A two-dimensional donor in a disc with a magnetic field and a flux line: Temple and Lehmann bounds

In effective atomic units, H = ½(−i∇ + A)² − 2/r acts in the 2D continuum region r < 1.5, with ψ = 0 at r = 1.5. The vector potential A_φ = ½r + (1/3)/r describes a uniform field B = 1 and a line of 1/3 flux quanta at the centre. States go as e^(imφ). The wave function is regular at r = 0. Enclose E, the lowest level with m = 0. Levels are counted within that sector.

Bounds, including intermediate ones, are rounded outwards (lower ones down, upper ones up). Gaps and percentages come from the printed numbers.

If E < ρ ≤ E₂, the second level, then (H − E)(H − ρ) ≥ 0. That gives Temple's E ≥ ⟨H⟩ − variance/(ρ − ⟨H⟩) whenever ⟨H⟩ < ρ. Here ½(m/r + A_φ)² = (1/18)/r² + 1/6 + 0.125r², so the kinetic energy has angular momentum 1/3. The terms 1/6 + 0.125r² are at least 1/6. Removing the wall at r = 1.5 lowers every level, to the Coulomb level n = 1/3 + 3/2 = 11/6, so E₂ ≥ −2²/(2·(11/6)²) + 1/6 ≥ −0.4284. A share 0.6 of the kinetic energy holds −2/r above its level n = 5/6, −2.88/0.6. The other 0.4 sees the empty cavity, whose second level exceeds 8.087, so E₂ ≥ 0.4·8.087 − 2.88/0.6 + 1/6 ≥ −1.399. The tangent 2/r ≤ (1/18)/r² + 18 turns the empty cavity's Bessel order 1/3 into 0. That function's second positive zero exceeds 5.52, so E₂ ≥ 5.52²/4.5 − 18 + 1/6 ≥ −11.07. Rounding down, take ρ = −0.5.

Put r = 1.5x and write the radial function as r^(1/3) f(x). On 0 < x < 1,
  Hf = [−192x f″ − 320f′ − (1152 − 144x − 243x³)f]/(864x).
The measure is x^(5/3) dx, and f needs f(1) = 0. The first four basis functions are
  f₁ = 1 − x,  Hf₁ = −(26/27)/x + 3/2 − (1/6)x + (9/32)x² − (9/32)x³
  f₂ = x − x²,  Hf₂ = −(10/27)/x − 4/27 + (3/2)x − (1/6)x² + (9/32)x³ − (9/32)x⁴
  f₃ = x² − x³,  Hf₃ = −32/27 + (10/9)x + (3/2)x² − (1/6)x³ + (9/32)x⁴ − (9/32)x⁵
  f₄ = x³ − x⁴,  Hf₄ = −(22/9)x + (76/27)x² + (3/2)x³ − (1/6)x⁴ + (9/32)x⁵ − (9/32)x⁶
i, j | ⟨fᵢ, fⱼ⟩ | ⟨fᵢ, Hfⱼ⟩ | ⟨Hfᵢ, Hfⱼ⟩
1, 1 | 27/616 | −35089/502656 | ≈0.489448482
1, 2 | 27/1309 | −438827/28902720 | ≈0.250133203
2, 2 | 27/2380 | 5293349/751470720 | ≈0.189473077
1, 3 | 27/2380 | −289453/107352960 | ≈0.127905899
2, 3 | 27/3910 | ≈0.0100735143 | ≈0.161508130
3, 3 | 27/5980 | ≈0.0120627578 | ≈0.194609986
1, 4 | 27/3910 | 89767/99057504 | ≈0.100929964
2, 4 | 27/5980 | ≈0.00954174942 | ≈0.162378797
3, 4 | 27/8671 | ≈0.0114200378 | ≈0.217090706
4, 4 | 27/12064 | ≈0.0111823258 | ≈0.255546919

Alone, f₁ has ⟨H⟩ = −35089/22032 ≈ −1.593 and variance 8.6302. Subtracting 8.6302/1.093 ≈ 7.90 gives E ≥ −9.50.
The 2×2 secular equation ε² − 1.99394ε − 10.0598 ≈ 0 has roots −2.3277 and 4.3217 (rounded up), so E ≤ −2.3277. Lehmann's vector, which maximizes the Temple bound, is near
  f = 3f₁ − 2f₂ = 3 − 5x + 2x²,
  Hf = −(58/27)/x + 259/54 − (7/2)x + (113/96)x² − (45/32)x³ + (9/16)x⁴,
with ⟨H⟩ ≈ −2.17 and variance 6.516. Subtracting 6.516/1.67 ≈ 3.90 gives E ≥ −6.07.
The 3×3 secular equation ε³ − 17.0444ε² + 9.21023ε + 148.531 ≈ 0 has roots −2.5294, 3.6990 and 15.875 (rounded up), so E ≤ −2.5294. Lehmann's vector is near
  f = 5f₁ − 10f₂ + 6f₃ = 5 − 15x + 16x² − 6x³,
  Hf = −(10/9)/x + 101/54 − (55/6)x + (1159/96)x² − (167/32)x³ + (9/2)x⁴ − (27/16)x⁵,
with ⟨H⟩ ≈ −2.5188 and variance 1.723. Subtracting 1.723/2.019 ≈ 0.8534 gives E ≥ −3.373.
The 4×4 secular equation ε⁴ − 51.7406ε³ + 582.621ε² − 126.545ε − 5008.07 ≈ 0 has roots −2.5492, 3.6707, 15.045 and 35.575 (rounded up), so E ≤ −2.5492. Lehmann's vector is near
  f = 7f₁ − 17f₂ + 18f₃ − 7f₄ = 7 − 24x + 35x² − 25x³ + 7x⁴,
  Hf = −(4/9)/x − 449/54 + (94/9)x + (10453/864)x² − (81/4)x³ + (1057/96)x⁴ − (225/32)x⁵ + (63/32)x⁶,
with ⟨H⟩ ≈ −2.5479 and variance 0.1278. Subtracting 0.1278/2.048 ≈ 0.0624 gives E ≥ −2.6103.

More polynomials close the gap, which is given relative to Δ = E₂ − E ≈ 6.22:
functions | Ritz upper | Temple with Ritz's vector | Lehmann lower | gap/Δ | seconds
1 | −1.5 | −9.5 | −9.5 | 1.3 | 0.001
2 | −2.3 | −6.4 | −6.0 | 0.59 | 0.002
3 | −2.52 | −3.42 | −3.34 | 0.13 | 0.003
4 | −2.549 | −2.642 | −2.605 | 0.0090 | 0.005
6 | −2.550327 | −2.550509 | −2.550400 | 1.2e-5 | 0.007
8 | −2.550328414 | −2.550328509 | −2.550328445 | 5.0e-9 | 0.01

The lower bound that each floor gives, with four functions (the last is min Hψ/ψ for a polynomial with one node):
floor | ρ | Lehmann
free atom | −0.4284 | −2.6026
shared kinetic energy | −1.399 | −2.6503
inverse-square tangent | −11.07 | no bound
local energy | 3.66 | −2.5524
At ρ = −0.5, raising the lower bound from −2.605 to −2.550328445 closes 97.6% of the 4-function gap.

The sector's lowest level of H + g/r is concave in g, with slope ⟨1/r⟩. Local-energy bounds put it above −2.243 at g = 0.1, above −2.869 at g = −0.1 and below −2.550 at g = 0. The two chords give 3.07 ≤ ⟨1/r⟩ ≤ 3.19.